Counting the levels of a sum of two powers

In the continuum in three dimensions, H = −∇² + V(r) (ħ = 1, mass ½), with V(r) = r² − 4/r^(3/2). For E = 13, 9 and 5, limit the number N(ℓ) of levels below E with angular momentum ℓ, and the total Σ(2ℓ + 1)N(ℓ).

Limits and their constants are rounded outwards to the digits shown (lower ones down, upper ones up), before being turned into whole counts. The tables' limits and the percentages come from the printed numbers.

In t = ln r, N(ℓ) counts the levels of −d²/dt² − q below −λ², where λ = ℓ + ½ and q = r²(E − V). At E = 13, q = 4√r + 13r² − r⁴, which peaks at r ≈ 2.6 and vanishes at 3.68. As q ≤ 48.66 ≤ 7.5², only ℓ ≤ 6 can count (Hardy). Each nodal interval needs its own share of ∫q₊^p dt, where q₊ = max(q, 0) (Bargmann for p = 1, otherwise Glaser–Martin–Grosse–Thirring):
∫q₊ dt ≈ 57.523, times 1/2, gives N ≤ 28.77/λ
∫q₊² dt ≈ 1704.55, times 3/16, gives N ≤ 319.7/λ³
∫q₊⁴ dt ≈ 2710900, times 945/8192, gives N ≤ 312800/λ⁷
∫√q₊ dt ≈ 16.763, times 2/π, gives N ≤ 10.68, as V is monotonic (Calogero–Cohn)
Solvable wells in t, with y ∝ r^b, give both limits. Morse's c + A(2y − y²) has ⌈(√A − √(λ² − c))/|b| − ½⌉ levels. A negative count means none. Interval arithmetic proves:
(a) Aimed at ℓ = 0, y = (r/2.6)² allows q ≥ 48(2y − y²), so N ≥ ⌈2.964 − λ/2⌉.
(b) Aimed at ℓ = 4, y = (r/2.6)² allows q ≤ 4.2 + 45(2y − y²), so N ≤ ⌈2.855 − √(λ² − 4.2)/2⌉ for λ² > 4.2.
(c) Aimed at ℓ = 0, y = r/2.4 allows q ≤ 0.1 + 50(2y − y²), so N ≤ ⌈6.572 − √(λ² − 0.1)⌉.
The table has the three integral limits that depend on λ, which are to be rounded down, and the lettered ones, which are to be rounded up. Then come the range that all the limits prove, Calogero and Cohn's included, and the true N from a validated node count.
ℓ | p=1 | p=2 | p=4 | (a) | (b) | (c) | proved | N
0 | 57.6 | 2560 | 40100000 | 2.71 | none | 6.19 | 3–7 | 4
1 | 19.2 | 94.8 | 18400 | 2.21 | none | 5.11 | 3–6 | 3
2 | 11.6 | 20.5 | 513 | 1.71 | 2.14 | 4.10 | 2–3 | 2
3 | 8.22 | 7.46 | 48.7 | 1.21 | 1.44 | 3.09 | 2 | 2
4 | 6.40 | 3.51 | 8.38 | 0.71 | 0.86 | 2.09 | 1 | 1
5 | 5.24 | 1.93 | 2.06 | 0.21 | 0.31 | 1.09 | 1 | 1
6 | 4.43 | 1.17 | 0.64 | −0.29 | −0.22 | 0.08 | 0 | 0
The total, 57, is bracketed by 3 + 9 + 10 + 14 + 9 + 11 = 56 and 7 + 18 + 15 + 14 + 9 + 11 = 74. For ℓ ≤ 6, Bargmann alone allows 386, and all the integrals 177. Numerically, as λ rises from ½, N drops at λ ≈ 1.16, 2.46, 4.17 and 6.02. These have Σλ ≈ 13.81 and Σλ³ ≈ 307.1, which are 48% and 96% of their Lieb–Thirring limits, 28.77 and 319.7.

At E = 9, q = 4√r + 9r² − r⁴, which peaks at r ≈ 2.2 and vanishes at 3.12. As q ≤ 26.11 ≤ 5.5², only ℓ ≤ 4 can count. The integrals are about 34.246, 521.56, 234710 and 13.937, so N ≤ 17.13/λ, 97.80/λ³, 27080/λ⁷ and 8.88.
(a) Aimed at ℓ = 3, y = (r/2.1)² allows q ≥ −0.18 + 26(2y − y²), so N ≥ ⌈2.049 − √(λ² + 0.18)/2⌉.
(b) Aimed at ℓ = 0, y = (r/2.2)² allows q ≥ 25(2y − y²), so N ≥ ⌈2.000 − λ/2⌉.
(c) Aimed at ℓ = 3, y = (r/2.2)² allows q ≤ 3.68 + 23(2y − y²), so N ≤ ⌈1.898 − √(λ² − 3.68)/2⌉ for λ² > 3.68.
(d) Aimed at ℓ = 0, y = r/2.2 allows q ≤ 0.17 + 26(2y − y²), so N ≤ ⌈4.600 − √(λ² − 0.17)⌉.
ℓ | p=1 | p=2 | p=4 | (a) | (b) | (c) | (d) | proved | N
0 | 34.3 | 783 | 3470000 | 1.72 | 1.75 | none | 4.32 | 2–5 | 4
1 | 11.5 | 28.98 | 1590 | 1.26 | 1.25 | none | 3.16 | 2–4 | 2
2 | 6.86 | 6.26 | 44.4 | 0.78 | 0.75 | 1.10 | 2.14 | 1–2 | 2
3 | 4.90 | 2.29 | 4.21 | 0.28 | 0.25 | 0.44 | 1.13 | 1 | 1
4 | 3.81 | 1.08 | 0.73 | −0.22 | −0.25 | −0.13 | 0.12 | 0 | 0
The total, 27, is bracketed by 2 + 6 + 5 + 7 = 20 and 5 + 12 + 10 + 7 = 34.

At E = 5, q = 4√r + 5r² − r⁴, which peaks at r ≈ 1.7 and vanishes at 2.46. As q ≤ 11.34 ≤ 3.5², only ℓ ≤ 2 can count. The integrals are about 18.521, 116.27, 9471.8 and 11.266, so N ≤ 9.261/λ, 21.81/λ³, 1093/λ⁷ and 7.18.
(a) Aimed at ℓ = 0, y = (r/1.7)² allows q ≥ 11(2y − y²), so N ≥ ⌈1.158 − λ/2⌉.
(b) Aimed at ℓ = 2, y = (r/1.7)² allows q ≤ 3.38 + 8.2(2y − y²), so N ≤ ⌈0.932 − √(λ² − 3.38)/2⌉ for λ² > 3.38.
(c) Aimed at ℓ = 0, y = r/1.4 allows q ≤ 0.24 + 12(2y − y²), so N ≤ ⌈2.965 − √(λ² − 0.24)⌉.
ℓ | p=1 | p=2 | p=4 | (a) | (b) | (c) | proved | N
0 | 18.6 | 175 | 140000 | 0.90 | none | 2.87 | 1–3 | 3
1 | 6.18 | 6.47 | 63.98 | 0.40 | none | 1.55 | 1–2 | 1
2 | 3.71 | 1.40 | 1.80 | −0.10 | 0.09 | 0.52 | 0–1 | 1
The total, 11, is bracketed by 1 + 3 = 4 and 3 + 6 + 5 = 14.